Magnetization curves of an Ising model on the body-centred tetragonal lattice, with J₁, J₂, J₃ and J₄

The infinite body-centred tetragonal lattice consists of the integer points (x, y, z) with all three coordinates even or all odd, with metric R² = x² + y² + 3z². Each site has a spin σ = ±1, and H = Σ J σᵢσⱼ, counting each pair once, with couplings labelled by symmetry class.

class | R² | example | pairs per site
1 | 4 | (0,0,0) to (2,0,0) | 2
2 | 5 | (0,0,0) to (1,1,1) | 4
3 | 8 | (0,0,0) to (2,2,0) | 2
4 | 12 | (0,0,0) to (0,0,2) | 1

Bound the least energy per site E₀ at each magnetization M from 0 to 1, for (J₁, J₂, J₃, J₄) = (12, 4, 6, −5), (12, 10, 3, 2), (12, 3, 2, 2), (4, 1, 3, 2) and (5, 3, 2, 1).

With spatial averages M = ⟨σ⟩ and C = ⟨σᵢσⱼ⟩, the energy per site is E = 2J₁C₁ + 4J₂C₂ + 2J₃C₃ + J₄C₄. An inequality that holds in every state of a small cluster can be averaged over all the cluster's symmetry images. That makes it a linear constraint on these moments in any configuration, periodic or not. Below, a, b, c, … are the values on a cluster's sites, in order, and brackets give the classes of their pairs. Coexisting domains of two structures attain the chord between their points (M, E). Kanamori's method proves a chord to be E₀ by writing E minus the chord as a sum of nonnegative terms.

For (12, 4, 6, −5), E = 24C₁ + 16C₂ + 12C₃ − 5C₄. A search of periodic cells suggests these structures, with moments (M, C₁, C₂, C₃, C₄):
I: σ = −1 only where x − y ≡ 0 mod 4 (2-site cell); (0, −1, 0, 1, 1); E = −17
II: σ = −1 only where 2x + y ≡ 0, 1 mod 5 (5-site cell); (1/5, −1/5, −1/5, −1/5, 1); E = −77/5
III: σ = −1 only at (0,0,0), (3,1,1), with periods (0,0,2), (4,0,0), (0,4,0) (8-site cell); (1/2, 0, 1/4, 0, 1); E = −1
IV: σ = −1 only where 2x + y ≡ 0 mod 5 (5-site cell); (3/5, 1/5, 1/5, 1/5, 1); E = 27/5
V: σ = +1 everywhere; (1, 1, 1, 1, 1); E = 47

On the square a (0,0,0), b (2,0,0), c (0,2,0), d (2,2,0) [ab, ac, bd, cd in class 1; ad, bc in 3], ⟨(a+b+c+d−1)²⟩ = 5 − 8M + 8C₁ + 4C₃ ≥ 1, as the sum is odd, so L₁ = 1 − 2M + 2C₁ + C₃ ≥ 0.
On the 5-site cluster a (0,0,0), b (2,0,0), c (0,2,0), d (2,2,0), e (1,1,1) [ab, ac, bd, cd in 1; ae, be, ce, de in 2; ad, bc in 3], ⟨(a+b+c+d+e)²⟩ = 5 + 8C₁ + 8C₂ + 4C₃ ≥ 1, so L₂ = 1 + 2C₁ + 2C₂ + C₃ ≥ 0.
Chord I–II is exact, as E − (8M − 17) = 4L₁ + 8L₂ + 5(1 − C₄) ≥ 0.
On the sites of L₂, ⟨(a+b+c+d+e−2)²⟩ = 9 − 20M + 8C₁ + 8C₂ + 4C₃ ≥ 1, so L₃ = 2 − 5M + 2C₁ + 2C₂ + C₃ ≥ 0.
Chord II–III is exact, as E − (48M − 25) = 4L₁ + 8L₃ + 5(1 − C₄) ≥ 0.
On (0,0,0), (2,2,0) [in class 3], L₄ = ⟨(1−a)(1−b)⟩ = 1 − 2M + C₃ ≥ 0.
On (0,0,0), (2,0,0) [in class 1], L₅ = ⟨(1−a)(1−b)⟩ = 1 − 2M + C₁ ≥ 0.
Chord III–IV is exact, as E − (64M − 33) = 8L₃ + 4L₄ + 8L₅ + 5(1 − C₄) ≥ 0.
On (0,0,0), (1,1,1) [in class 2], L₆ = ⟨(1−a)(1−b)⟩ = 1 − 2M + C₂ ≥ 0.
Chord IV–V is exact, as E − (104M − 57) = 12L₄ + 24L₅ + 16L₆ + 5(1 − C₄) ≥ 0.

So in a field, with energy E − hM, M = 0 for 0 < h < 8, M = 1/5 for 8 < h < 48, M = 1/2 for 48 < h < 64, M = 3/5 for 64 < h < 104 and M = 1 for h > 104. A linear program at fixed M also bounds E₀, starting from the range that the one-site moment leaves each term alone (Fréchet's inequalities). The table gives its bound at the M of I, II, III and IV as larger clusters are admitted, and the worst gap there, relative to the 432/25 by which II beats a random arrangement with the same M, which has E = 47/25.

M | 0 | 1/5 | 1/2 | 3/5 | gap
each term alone (Fréchet) | −57 | −181/5 | −5 | 27/5 | 231%
plus L on ≤ 4 sites | −33 | −109/5 | −5 | 27/5 | 93%
plus L on ≤ 5 sites | −17 | −77/5 | −1 | 27/5 | 0

For (12, 10, 3, 2), E = 24C₁ + 40C₂ + 6C₃ + 2C₄. The candidates are:
VI: σ = −1 only where x + y + z ≡ 0, 1 mod 4 (4-site cell); (0, −1, 0, 1, −1); E = −20
VII: σ = −1 only where x + y + z ≡ 0 mod 3 (3-site cell); (1/3, −1/3, 0, 1/3, −1/3); E = −20/3
VIII: σ = −1 only where 3x − y ≡ 0 mod 8 (4-site cell); (1/2, 0, 0, 1/2, 1); E = 5
IV: M = 3/5, E = 16
IX: σ = −1 only where 3x + 2y + 3z ≡ 0 mod 12 (6-site cell); (2/3, 1/3, 1/3, 1/3, 1/3); E = 24
V: M = 1, E = 72

On the tetrahedron a (0,0,0), b (2,0,0), c (1,−1,1), d (1,1,1) [ab, cd in 1; ac, ad, bc, bd in 2], ⟨(a+b+c+d−1)²⟩ = 5 − 8M + 4C₁ + 8C₂ ≥ 1, so L₇ = 1 − 2M + C₁ + 2C₂ ≥ 0.
On the octahedron a (1,1,−1), b (0,0,0), c (2,0,0), d (0,2,0), e (2,2,0), f (1,1,1) [bc, bd, ce, de in 1; ab, ac, ad, ae, bf, cf, df, ef in 2; be, cd in 3; af in 4], ⟨(a+b+c+d+e+f−1)²⟩ = 7 − 12M + 8C₁ + 16C₂ + 4C₃ + 2C₄ ≥ 1, so L₈ = 3 − 6M + 4C₁ + 8C₂ + 2C₃ + C₄ ≥ 0.
Chord VI–VII is exact, as E − (40M − 20) = 2L₁ + 12L₇ + 2L₈ ≥ 0.
On the sites of L₈, ⟨(a+b+c+d+e+f−3)²⟩ = 15 − 36M + 8C₁ + 16C₂ + 4C₃ + 2C₄ ≥ 1, so L₉ = 7 − 18M + 4C₁ + 8C₂ + 2C₃ + C₄ ≥ 0.
Chord VII–VIII is exact, as E − (70M − 30) = 2L₃ + 2L₅ + 10L₇ + 2L₉ ≥ 0.
Chord VIII–IV is exact, as E − (110M − 50) = 12L₅ + 16L₆ + 3L₉ + (1 − C₄) ≥ 0.
Chord IV–IX is exact, as E − (120M − 56) = 2L₄ + 16L₅ + 24L₆ + 2L₉ ≥ 0.
On (0,0,0), (0,0,2) [in class 4], L₁₀ = ⟨(1−a)(1−b)⟩ = 1 − 2M + C₄ ≥ 0.
Chord IX–V is exact, as E − (144M − 72) = 6L₄ + 24L₅ + 40L₆ + 2L₁₀ ≥ 0.
So M = 0 for 0 < h < 40, M = 1/3 for 40 < h < 70, M = 1/2 for 70 < h < 110, M = 3/5 for 110 < h < 120, M = 2/3 for 120 < h < 144 and M = 1 for h > 144. At M = 0 the linear program's bound, with Fréchet's inequalities always kept, drops from −20 to −24 without L₇ and −24 without L₈. No other single L matters there.

For (12, 3, 2, 2), E = 24C₁ + 12C₂ + 4C₃ + 2C₄. The candidates are:
VI: M = 0, E = −22
VII: M = 1/3, E = −22/3
X: σ = −1 only at (0,0,0), with periods (1,1,1), (3,−1,−1), (−1,3,−1) (4-site cell); (1/2, 0, 1/4, 0, 0); E = 3
IX: M = 2/3, E = 14
V: M = 1, E = 42

Chord VI–VII is exact, as E − (44M − 22) = L₁ + 16L₅ + (3/2)L₈ + (1/2)L₁₀ ≥ 0.
Chord VII–X is exact, as E − (62M − 28) = L₁ + 16L₅ + (3/2)L₉ + (1/2)L₁₀ ≥ 0.
Chord X–IX is exact, as E − (66M − 30) = L₄ + 18L₅ + (3/2)L₉ + (1/2)L₁₀ ≥ 0.
Chord IX–V is exact, as E − (84M − 42) = 4L₄ + 24L₅ + 12L₆ + 2L₁₀ ≥ 0.
So M = 0 for 0 < h < 44, M = 1/3 for 44 < h < 62, M = 1/2 for 62 < h < 66, M = 2/3 for 66 < h < 84 and M = 1 for h > 84.

For (4, 1, 3, 2), E = 8C₁ + 4C₂ + 6C₃ + 2C₄. The candidates are:
XI: σ = −1 only where x − z ≡ 0 mod 4 (2-site cell); (0, 0, 0, −1, −1); E = −8
XII: σ = −1 only where 3x + 2y + 3z ≡ 0, 4 mod 12 (6-site cell); (1/3, 0, 0, −1/3, −1/3); E = −8/3
X: M = 1/2, E = 1
IX: M = 2/3, E = 20/3
V: M = 1, E = 20

Chord XI–XII is exact, as E − (16M − 8) = 3L₁ + 2L₄ + (1/2)L₈ + (3/2)L₁₀ ≥ 0.
Chord XII–X is exact, as E − (22M − 10) = 3L₁ + 2L₄ + (1/2)L₉ + (3/2)L₁₀ ≥ 0.
Chord X–IX is exact, as E − (34M − 16) = 5L₄ + 6L₅ + (1/2)L₉ + (3/2)L₁₀ ≥ 0.
Chord IX–V is exact, as E − (40M − 20) = 6L₄ + 8L₅ + 4L₆ + 2L₁₀ ≥ 0.
So M = 0 for 0 < h < 16, M = 1/3 for 16 < h < 22, M = 1/2 for 22 < h < 34, M = 2/3 for 34 < h < 40 and M = 1 for h > 40. At M = 0 the linear program's bound drops from −8 to −12 without L₁. No other single L matters there.

For (5, 3, 2, 1), E = 10C₁ + 12C₂ + 4C₃ + C₄. The candidates are:
VI: M = 0, E = −7
VII: M = 1/3, E = −7/3
IV: M = 3/5, E = 31/5
IX: M = 2/3, E = 9
V: M = 1, E = 27

Chord VI–VII is exact, as E − (14M − 7) = 2L₁ + 2L₇ + L₈ ≥ 0.
Chord VII–IV is exact, as E − (32M − 13) = 2L₃ + 2L₅ + L₉ ≥ 0.
Chord IV–IX is exact, as E − (42M − 19) = 2L₄ + 6L₅ + 4L₆ + L₉ ≥ 0.
Chord IX–V is exact, as E − (54M − 27) = 4L₄ + 10L₅ + 12L₆ + L₁₀ ≥ 0.
So M = 0 for 0 < h < 14, M = 1/3 for 14 < h < 32, M = 3/5 for 32 < h < 42, M = 2/3 for 42 < h < 54 and M = 1 for h > 54.

The searches whose results were kept took 0.03 s, with candidate clusters and inequalities already listed.